Ground state of 5 logarithmic charges on the half-line x > −3 beside 2 fixed charges

5 classical unit charges move on the half-line x > −3, with the pair energy −ln|x − x′|. Each also has the energy U(x) = (1/2)x − 2 ln|x + 3| − ln|x|, from a uniform field, a charge 2 fixed at −3 and a charge 1 fixed at 0. Find the lowest energy E₀, and how many charges lie on each side of 0.

Bounds, including the cost of any other n, are rounded outwards (lower ones down, upper ones up). Gaps come from the printed bounds.

With the order fixed, and the number n of charges left of 0, every term is convex, so the energy lies above its tangent plane and a stationary point is that sector's minimum. Following Stieltjes, let y = Π(x − x_i). The force on x_i from the other mobile charges is y″/(2y′), and must equal U′ = 1/2 − 2/(x + 3) − 1/x. So (x² + 3x)y″ + (−x² + 3x + 6)y′ vanishes at all 5 zeros of y, and is a multiple of y. The leading power fixes the factor as −5x + λ, with λ still free.

Moving −5xy to the left leaves a tridiagonal eigenvalue problem for λ:
1 ↦ 5x
x ↦ 4x² + 3x + 6
x² ↦ 3x³ + 8x² + 18x
x³ ↦ 2x⁴ + 15x³ + 36x²
x⁴ ↦ x⁵ + 24x⁴ + 60x³
x⁵ ↦ 35x⁵ + 90x⁴
The leading minors of λ minus this matrix, by the three-term recursion, are
λ
λ² − 3λ − 30
λ³ − 11λ² − 78λ + 240
λ⁴ − 26λ³ − 21λ² + 1734λ − 360
λ⁵ − 50λ⁴ + 483λ³ + 3558λ² − 32616λ − 20160
λ⁶ − 85λ⁵ + 2143λ⁴ − 11007λ³ − 155256λ² + 965340λ + 738000

The last has 6 real roots. Each gives a y with a different n, as isolating its zeros in interval arithmetic shows, so every sector is covered. Σx and E use the unrounded zeros.
λ | Σx | zeros | n | E, at least
−7.888 | 42.888 | 1.3, 3.723, 7.168, 11.91, 18.788 | 0 | −30.3134
−0.692 | 35.692 | −1.725, 2.607, 6.119, 10.896, 17.796 | 1 | −31.500336
6.934 | 28.066 | −2.074, −0.955, 4.77, 9.682, 16.644 | 2 | −30.1213
16.485 | 18.515 | −2.297, −1.45, −0.55, 7.815, 14.997 | 3 | −25.9344
28.183 | 6.817 | −2.452, −1.785, −1.027, −0.353, 12.434 | 4 | −18.4207
41.979 | −6.979 | −2.564, −2.026, −1.39, −0.753, −0.246 | 5 | −7.0101
Each sector attains its E, so −31.500336 ≤ E₀ ≤ −31.500335, with n = 1. Any other n costs at least 1.1 more. For n = 1, y ≈ x⁵ − 35.69x⁴ + 395.6x³ − 1356x² − 615.1x + 5334.

Cluster bounds, for comparison. Averaging over all subsets of m charges, E is 20/(m(m − 1)) times the mean energy of a subset in the weaker field tU, with t = (m − 1)/4. The same equation gives a subset's minimum. The last column is the gap per pair, relative to the unit coupling.
m | t | best positions | minimum | factor | lower bound | gap
2 | 1/4 | −1.589, 12.301 | −3.57147 | 10 | −35.715 | 42%
3 | 1/2 | −1.668, 5.411, 15.163 | −10.10639 | 10/3 | −33.688 | 22%
4 | 3/4 | −1.705, 3.475, 8.733, 16.749 | −19.44444 | 5/3 | −32.408 | 9.1%